A two-electron GaAs quantum dot in a magnetic field

Two electrons move in a continuous plane with ħω₀ = 2 meV of parabolic confinement and a perpendicular field of 1 T. GaAs is modelled by one band with m* = 0.067, dielectric constant 12.4 and |g*| = 0.44, taking 1 hartree = 27211.4 meV and μ_B = 0.057884 meV/T as exact. Is the ground state a singlet or a triplet?

Bounds on ε, on energies and on the fields at which levels change order are rounded outwards (lower ones down, upper ones up). Percentages come from the printed bounds.

In meV, ½ħω_c = 0.057884 × 1/0.067 = 0.863940, ħω = √(2² + 0.863940²) = 2.17862, and the effective hartree is 27211.4 × 0.067/12.4² = 11.8572. So the relative motion is p² + r²/4 + λ/r with λ = √(11.8572/2.17862) = 2.33292. If λ/r raises its lowest level of angular momentum m by ε, the energy is 2.17862(2 + m + ε) − 0.863940m, less 0.44 × 0.057884 × 1 = 0.025469 for the triplets of odd m. Only m ≥ 0 can win.

In the free state, Bazley gives ε ≥ min(λ/⟨r⟩, 2), and first order ε ≤ λ⟨r⟩/(2m + 1). The tangent 1/r ≥ 3/2a − r²/2a³ leaves an oscillator.
m | ⟨r⟩ | Bazley | a | tangent | first order
0 | √(π/2) | 1.861 | 1.9 | 1.8418 + 1(√0.3197 − 1), so 1.407 | 2.924
1 | (3/2)√(π/2) | 1.240 | 2.3 | 1.5215 + 2(√0.6165 − 1), so 1.091 | 1.462
2 | (15/8)√(π/2) | 0.992 | 2.6 | 1.34592 + 3(√0.73453 − 1), so 0.917 | 1.097

Now let f be that state times n powers of r. Rayleigh–Ritz gives upper bounds, and the inner projection λ/r ≥ λ|g⟩⟨g|r|g⟩⁻¹⟨g|, on the functions g = (free Hamiltonian − energy)f, gives lower ones.
m | at λ = 0 | simple bounds | n = 8
0 | 4.357 | [8.411, 10.728] | [8.56077, 8.56078]
1 | 5.646 | [8.347, 8.832] | [8.50891, 8.50892]
2 | 6.987 | [9.147, 9.377] | [9.25503, 9.25504]
The tangent at a = 3 puts m = 3 above 10.028 even with the Zeeman term, and rises by about 1.1 for each further m. So the ground state is the m = 1 triplet, with the m = 0 singlet 0.05185 to 0.05187 meV higher. Of the listed m, the simple bounds would leave m = 0 and 1 open.

The first five m have these energies at other fields, where a higher m may lie lower.
B (T) | ħω | λ | m = 0 | m = 1 | m = 2 | m = 3 | m = 4
0 | √(4 + 0²) = 2.000 | 2.435 | [7.982, 7.983] | [8.731, 8.732] | [10.168, 10.169] | [11.845, 11.846] | [13.631, 13.632]
0.25 | √(4 + 0.2160²) = 2.012 | 2.428 | [8.020, 8.021] | [8.552, 8.553] | [9.790, 9.791] | [11.254, 11.255] | [12.842, 12.843]
0.5 | √(4 + 0.4320²) = 2.046 | 2.407 | [8.132, 8.133] | [8.459, 8.460] | [9.515, 9.516] | [10.789, 10.790] | [12.199, 12.200]
1.5 | √(4 + 1.296²) = 2.383 | 2.231 | [9.214, 9.215] | [8.821, 8.822] | [9.318, 9.319] | [10.009, 10.010] | [10.899, 10.900]
2 | √(4 + 1.728²) = 2.643 | 2.118 | [10.032, 10.033] | [9.330, 9.331] | [9.626, 9.627] | [10.110, 10.111] | [10.827, 10.828]
3 | √(4 + 2.592²) = 3.274 | 1.903 | [11.973, 11.974] | [10.724, 10.725] | [10.717, 10.718] | [10.894, 10.895] | [11.372, 11.373]

These selected pairs of levels provably change order:
m | n | between (T) | width/upper end | time
0 and 1 | 2 | 0.848 and 0.944 | 10% | 0.30 s
0 and 1 | 3 | 0.92825 and 0.92833 | 0.0086% | 0.21 s
0 and 1 | 4 | 0.92829 and 0.92830 | 0.0011% | 0.21 s
1 and 3 | 8 | 3.35463 and 3.35464 | 0.00030% | 0.26 s
1 and 2 | 8 | 2.97254 and 2.97255 | 0.00034% | 0.25 s